Particular solutions in a notched pentagon

The vertices are A(0, 0), B(2, 0), C(3, 2), D(4, 3) and E(1, 3), anticlockwise. Enclose the lowest eigenvalues of the continuum −∇² with hard walls.

Bounds are rounded outwards (lower ones down, upper ones up), and the relative error ε is rounded up.

In polar coordinates about a corner, with θ = 0 on the next side and continuous across the polygon, write [ν] = J_ν(1.81r) sin νθ. If ν is a multiple of 180°/angle, this vanishes on both adjacent sides. The sum u of the terms below solves −∇²u = 1.81²u exactly, and is fitted to be small on the walls. Every fit starts from an accurate finite-element estimate of the level.

corner | angle | terms | r, θ at (1.6, 1.6) | value there
A | 71.57° | −0.42[2.515] | 2.263, 45.0° | −0.1669
B | 116.57° | 1.24[1.544] − 0.2[3.088] + 0.43[4.633] | 1.649, 40.6° | 0.4840
C | 198.43° | 0.37[0.907] − 0.68[1.814] − 0.2[2.721] + 0.93[3.628] + 1.15[4.535] | 1.456, 150.9° | 0.3503
D | 45° | −0.32[4] | 2.778, 30.3° | −0.1077
E | 108.43° | 0.78[1.660] + 0.51[3.320] | 1.523, 41.6° | 0.4400

side | u at its midpoint, corner by corner | proved bound on its size along the side
AB | −0.0651 + 0.0652 = 0.0001 | 0.029
BC | −0.0963 + 0.0604 + 0.0362 = 0.0003 | 0.012
CD | 0.1178 − 0.0029 − 0.1233 = −0.0084 | 0.013
DE | 0.097 − 0.042 − 0.077 = −0.022 | 0.031
EA | 0.3256 − 0.2674 − 0.0592 = −0.0010 | 0.021

On the disc of radius 1 about (1.6, 1.6), the angular mean of u is 1.000 J₀(1.81r), whose square integrates to 1.000²π×1²(J₀² + J₁²), with J₀ = 0.334 and J₁ = 0.582 at the rim. So ‖u‖ ≥ 1.18. Then ε = (wall maximum)√area/‖u‖ ≤ 0.031√7/1.18 ≤ 0.070, and Moler–Payne puts a level between 1.81²/(1 ± ε), in [3.06, 3.53]. It is λ₁, since finite elements prove λ₂ ≥ 6.16. Longer sums, with the wavenumber refitted, give:

terms | relative error ε | lower | upper | time
16 | 0.025 | 3.21 | 3.38 | 0.1 s
24 | 0.0034 | 3.278 | 3.302 | 0.2 s
32 | 0.00011 | 3.28964 | 3.29038 | 0.3 s
40 | 2.0×10⁻⁵ | 3.28994 | 3.29008 | 0.4 s
48 | 3.0×10⁻⁶ | 3.289999 | 3.290020 | 0.4 s

With one corner left out and all 32 terms placed at the others, ε is 0.032 without C (ν = 0.907), 0.013 without B (ν = 1.544), 0.0066 without E (ν = 1.660), 0.00083 without D (ν = 4) and 0.00061 without A (ν = 2.515).

Higher levels are enclosed in the same way, and numbered by finite-element bounds on their neighbours.

level | the one before ≤ | the next ≥ | ε, 48 terms | enclosure
2 | 3.30 | 9.79 | 6.4×10⁻⁶ | 6.207080 to 6.207161
3 | 6.21 | 10.5 | 1.9×10⁻⁵ | 9.88889 to 9.88927
4 | 9.89 | 13.5 | 8.8×10⁻⁶ | 10.71160 to 10.71179